Closed-form bounds for a 16-site piece of the square lattice in the Hubbard model

The sites, with one orbital each, lie on a square grid:

 1   2
 3   4   5   6
 7   8   9  10  11
        12      13
        14  15  16

The 20 nearest-neighbour bonds are 1–2, 3–4–5–6, 7–8–9–10–11, 14–15–16, 1–3, 2–4, 3–7, 4–8, 5–9, 6–10, 9–12, 11–13, 12–14 and 13–16. The Hamiltonian is H = −t Σ hᵢⱼ + U Σ nᵢ↑nᵢ↓, where hᵢⱼ = Σσ (c†ᵢσ cⱼσ + h.c.) hops along a bond. Here t = 1 and U = 8, so energies are in units of t.

We bracket E₀, the lowest energy of this finite lattice model with 16 electrons, from the bond graph and its spectrum. Working figures are rounded, while bounds come from interval arithmetic.

Bounds are rounded outwards (lower ones down, upper ones up), and working figures to the nearest. Gaps and percentages come from the printed bounds, and a percentage after “at least” is rounded down.

The graph is bipartite, with the eight sites 1, 4, 6, 7, 9, 11, 14 and 16 on one sublattice and eight on the other, so by Lieb's theorem the ground state has spin 0. Its adjacency matrix A has two zero eigenvalues, and the others are ±x, where y = x² solves y⁷ − 20y⁶ + 148y⁵ − 524y⁴ + 948y³ − 858y² + 351y − 48 = 0. So x = 2.8694, 2.1416, 1.7101, 1.4831, 1.0644, 0.8114 and 0.5147. Dropping the repulsion gives E₀ ≥ −2Σx ≥ −21.190.

Langer and Mattis's bound splits H − 32 by spin, into two copies of Tσ + 2Σsᵢ(nᵢσ − ½), where Tσ is one spin's hopping and sᵢ = 2nᵢ,−σ − 1 = ±1 is conserved. With s the diagonal matrix of those signs, each is at least −½tr√(A² + 4 − 2(As + sA)). Changing sign on one sublattice reverses only the last term, so by concavity it can be dropped:
E₀ ≥ 32 − tr√(A² + 4) ≈ 32 − 2(3.4976 + 2.9303 + 2.6314 + 2.4899 + 2.2656 + 2.1583 + 2.0652) − 2×2 = −8.0766, and the certified bound is E₀ ≥ −8.077.

Counting closed walks avoids the eigenvalues. From tr A² = 40, Jensen's inequality gives E₀ ≥ 32 − 16√(5/2 + 4) ≥ −8.793. The graph has 20 bonds, 34 two-bond paths, 60 three-bond paths, 12 three-armed stars, four 4-cycles, 17 tailed 4-cycles and three 6-cycles, so tr A⁴ = 2×20 + 4×34 + 8×4 = 208 and tr A⁶ = 2×20 + 12×34 + 6×60 + 12×12 + 48×4 + 12×17 + 12×3 = 1384. The Gauss rule with these moments of y = x² has nodes at the roots of y² − 8y + 7, 1.000 and 7.000, with weights 12.000 and 4.000. It can only overestimate √(y + 4), whose fourth derivative is negative, so E₀ ≥ −8.100, which recovers 97% of the 0.716 that Jensen lost.

For upper bounds, let the two spins fill the negative levels of −A with opposite staggered potentials ±Δ. At Δ = 3.7, with ω = √(x² + Δ²), each eigenvalue ±x contributes −x²/ω to the hopping energy and Δ/ω to the total staggered moment.

x | eigenvalues | ω | x²/ω | Δ/ω
2.8694 | 2 | 4.6822 | 1.7585 | 0.7902
2.1416 | 2 | 4.2751 | 1.0728 | 0.8655
1.7101 | 2 | 4.0761 | 0.7175 | 0.9077
1.4831 | 2 | 3.9862 | 0.5518 | 0.9282
1.0644 | 2 | 3.8501 | 0.2943 | 0.9610
0.8114 | 2 | 3.7879 | 0.1738 | 0.9768
0.5147 | 2 | 3.7356 | 0.0709 | 0.9905
0.0000 | 2 | 3.7000 | 0.0000 | 1.0000

The hopping energy is −9.2792, and the moment per site is m = 0.92749. Each site's double occupancy is (1 − mᵢ²)/4, and uneven moments only lower the total, so this spin-density wave's repulsion is at most 32(1 − m²) ≈ 4.4724, and E₀ ≤ −4.806. A self-consistent unrestricted determinant reaches −4.816, with |n↑ − n↓| = 0.94 (1, 2, 6, 7, 11, 12, 13, 14, 15, 16), 0.92 (3, 5, 8), 0.91 (10) and 0.89 (4, 9) on the sites in brackets.

A product of singlets puts the two-electron ground state on 1–2, 3–7, 4–8, 5–6, 9–12, 10–11, 13–16 and 14–15 (4 − √20 = −0.47214 each). The other 12 bonds average to zero, so E₀ ≤ −3.777.

With the unrestricted determinant, −8.077 ≤ E₀ ≤ −4.816, a gap of 68% of that state's binding energy from separate sites. A matrix-product state of bond dimension 200 reaches −6.038, so at least 37% of that gap is on the upper side. Redoing the closed-form constructions at other U gives:

U | E₀ ≥ | ≤ spin-density wave | ≤ product of singlets | gap to the best of these
0.5 | −19.536 | −19.227 | −14.124 | 1.6%
1 | −18.067 | −17.291 | −12.492 | 4.5%
2 | −15.611 | −13.643 | −9.888 | 14%
4 | −12.090 | −8.734 | −6.627 | 38%
16 | −4.660 | −2.474 | −1.969 | 88%